The mixture A₃B in a one-dimensional trap, with contact forces

Three bosons A of mass 2 and one particle B of mass 3 move in ℝ, each with p²/2m + ½mx² (ħ = ω = 1). A pair at distance r has V = 0 for AA and V = −4δ(r) for AB. E is the ground-state energy.

Bounds, including those on the pairs' levels, are rounded outwards (lower ones down, upper ones up). The gap and percentages come from the printed numbers.

The total mass is 6 + 3 = 9. Post's identity makes H − 1/2 a sum of pair terms ½wp² + ½kr² + V, with k = mm′/9 and w = (m + m′)²/(9mm′). For gδ(r) the lowest level is η√(wk), where 2Γ(¾ − η/2)/Γ(¼ − η/2) = −γ and γ = g/(w³k)^¼.
pair | number | k | w | √(wk) | γ | η | level ≥
AA | 3 | 4/9 | 4/9 | 0.4444 | 0 | 0.5000 | 0.2222
AB | 3 | 2/3 | 25/54 | 0.555556 | −7.8872048 | −31.099983 | −17.2778
So E ≥ 0.5 + 3 × 0.2222 − 3 × 17.2778 = −50.6668.

The internal kinetic energy of A₃ can be reshared, since any normalized mix of pᵢ − P/N, pⱼ − P′/N′ and two species' relative momentum is conjugate to r, with P and P′ their total momenta. A share s from N bosons of total mass M gives like pairs w = 4s/M, and n unlike pairs √w = Σ√(s(N − 1)²/Mn) + √((M + M′)²/9MM′n). A gives 0.001 (was 2/3) to AA and 0.999 (was 1/3) to AB (2 ms to optimize).
pair | w, rounded down | √(wk) | γ | η | level ≥
AA | 0.001 × 2/3 ≥ 0.00066666 | 0.01721 | 0 | 0.5000 | 0.0086
AB | [√(0.999 × 2/9) + √(1/6)]² ≥ 0.77337 | 0.71804 | −5.36775 | −14.39771 | −10.3382
Now E ≥ 0.5 + 3 × 0.0086 − 3 × 10.3382 = −30.4888.

From above take exp(−½Σar²), with a = 6 for AA and 25 for AB. A pair has ⟨r²⟩ = (1/2)R and ⟨δ⟩ = 1/√(πR), where R is its resistance in a network of conductances a. Modes within A have stiffness 3 × 6 + 1 × 25 = 43. Energies are rounded up.
pair | R | (1/4)a(1/m + 1/m′) | (1/4)kR | ⟨V⟩ | all such pairs
AA | 2/43 ≈ 0.04651 | 1.5000 | 0.0052 | 0 | 4.5156
AB | (2/3)/43 + 1/75.00 ≈ 0.0288372 | 5.2084 | 0.0049 | −13.2894 | −24.2283
With the centre of mass, E ≤ −19.2127.

So −30.4888 ≤ E ≤ −19.2127. The gap 11.2761 is 28% of the trial state's Σ|⟨V⟩| = 39.9, and resharing closed 64% of Post's. Gaussians of the unrounded widths overshoot the reshared levels by totals of 0.0005 for AA and 11.2750 for AB, leaving 0.0006 for the trial state's extra kinetic energy and rounding.

Changing only AB gives:
V for AB | A's share to AB | Post | reshared | upper
4δ(r) | 0.71 | 3.441 | 3.563 | 6.725
−2δ(r) | 0.991 | −11.767 | −7.143 | −4.317
−8δ(r) | 0.999 | −206.192 | −123.602 | −78.474